A strict-correlation bound on the ground state of three electrons hopping on 12 sites of a honeycomb lattice

A finite lattice model has three spin-polarized electrons, at most one per site. Along two unit vectors at 60°, the sites are A (1,0), B (2,0), C (0,1), D (2,1), E (3,1), F (5,1), G (1,2), H (3,2), J (4,2), K (1,3), L (2,3), M (4,3):

   A B
  C   D E   F
     G   H J
      K L   M

The gate-screened pair energy 100(1/r − 1/√(r² + 36)) is rounded to w = 84, 42, 34, 23, 18, 14, 13, 9, 9, 7, 7, 6 at squared distances r² = 1, 3, 4, 7, 9, 12, 13, 19, 21, 25, 27, 28. An attraction −w to F (−120 on the site itself) gives the rounded site energies v = A −9, B −13, C −7, D −18, E −34, F −120, G −13, H −42, J −84, K −14, L −23, M −42. With n_i counting the particles on site i, the Hamiltonian is Ĥ = T + Σ v_i n_i + W, where W is the total repulsion and T hops with amplitude −t = −20 along the bonds AB, AC, BD, DE, DG, EH, FJ, GK, HJ, HL, JM, KL. E₀ is its lowest eigenvalue.

Bounds are rounded outwards (lower ones down, upper ones up). Gaps come from the printed numbers.

The pair energies are
   B  C  D  E  F  G  H  J  K  L  M
A 84 84 42 23  9 34 14  9 18 13  7
B    42 84 42 13 42 23 14 23 18  9
C       34 18  7 42 13  9 23 14  6
D          84 18 84 42 23 42 34 14
E             34 42 84 42 34 42 23
F                13 42 84 14 23 42
G                   34 18 84 42 13
H                      84 42 84 42
J                         23 42 84
K                            84 18
L                               34

Upper bounds. Without hopping, the best configuration (list of occupied sites) is CFM, with repulsion 7 + 6 + 42 = 55 and site energy −169, so E₀ ≤ −114. A trial vector from diagonalizing 220 states gives E₀ ≤ −180.41, with ⟨n⟩ = A 0.44, B 0.25, C 0.21, D 0.09, E 0.09, F 0.93, G 0.03, H 0.32, J 0.25, K 0.08, L 0.21, M 0.09 (rounding makes them total 2.99). Gaps are relative to the 66.41 that hopping gains.

Lower bounds. For any potential u, Ĥ = (T + Σ (v_i + u_i) n_i) + (W − Σ u_i n_i). The first part describes free fermions, and is at least the sum of its lowest filled levels, which are rounded down here. The second is classical, and is at least its minimum over the 220 configurations.
1. Take u = 0. The filled levels sum to −130.74 − 90.50 − 65.55 = −286.79. The classical minimum is 41, at AFK. So E₀ ≥ −245.79 (gap 98%).
2. Take u = −v, which leaves bare hopping. The filled levels sum to −45.30 − 35.79 − 28.29 = −109.38. The classical minimum is 55 − 169 = −114, at CFM. So E₀ ≥ −223.38 (gap 65%).
3. Take the mean field of the trial occupations, Σ_{j≠i} w_ij ⟨n_j⟩, rounded and shifted: u = (7, 30, 14, 46, 58, 0, 32, 54, 81, 21, 32, 34). The filled levels sum to −123.51 − 33.11 − 26.39 = −183.01. The classical minimum is 69 − 153 = −84, at CEJ. So E₀ ≥ −267.01 (gap 130%).
4. Maximize over u, which is Kohn–Sham theory with the strictly correlated functional, and round: u = (3, 13, 0, 27, 35, 64, 17, 38, 74, 13, 17, 23). The filled levels sum to −66.17 − 43.99 − 36.01 = −146.17. The classical minimum is 65 − 105 = −40, at AFH (tied with 11 others). So E₀ ≥ −186.17 (gap 8.7%).

Before u is rounded, mixtures of the free ground states and of the classical minima share one density, A 0.34, B 0.26, C 0.16, D 0.16, E 0.12, F 0.87, G 0.08, H 0.31, J 0.27, K 0.10, L 0.21, M 0.12 (uncertified). The determinant of the filled levels is itself a trial state, with energy at most −176.4. The gap of 5.76 has two sources: the trial vector lies 1.85 above step 4's sum of levels and 3.91 above its classical minimum. Eight of the vector's likeliest configurations are
configuration | repulsion W | Σu | W − Σu above its minimum | probability
AFH | 9 + 14 + 42 = 65 | 105 | 0 | 0.136
AFL | 9 + 13 + 23 = 45 | 84 | 1 | 0.085
AFJ | 9 + 9 + 84 = 102 | 141 | 1 | 0.074
BFH | 13 + 23 + 42 = 78 | 115 | 3 | 0.073
CFH | 7 + 13 + 42 = 62 | 102 | 0 | 0.068
BFL | 13 + 18 + 23 = 54 | 94 | 0 | 0.052
BFJ | 13 + 14 + 84 = 111 | 151 | 0 | 0.051
CFL | 7 + 14 + 23 = 44 | 81 | 3 | 0.039

Changing the hopping, with u optimized anew and each gap relative to that hopping's gain:
t | E₀ ≥, with u = 0 | E₀ ≥, best u | E₀ ≤ | gap
2 | −205.8 | −117.398 | −117.174 | 7.1%
5 | −209.3 | −126.25 | −125.37 | 7.7%
15 | −231.2 | −164.61 | −160.46 | 8.9%
20 | −245.8 | −186.17 | −180.41 | 8.7%
50 | −363.0 | −330.63 | −319.04 | 5.7%
200 | −1160.4 | −1131.40 | −1117.69 | 1.4%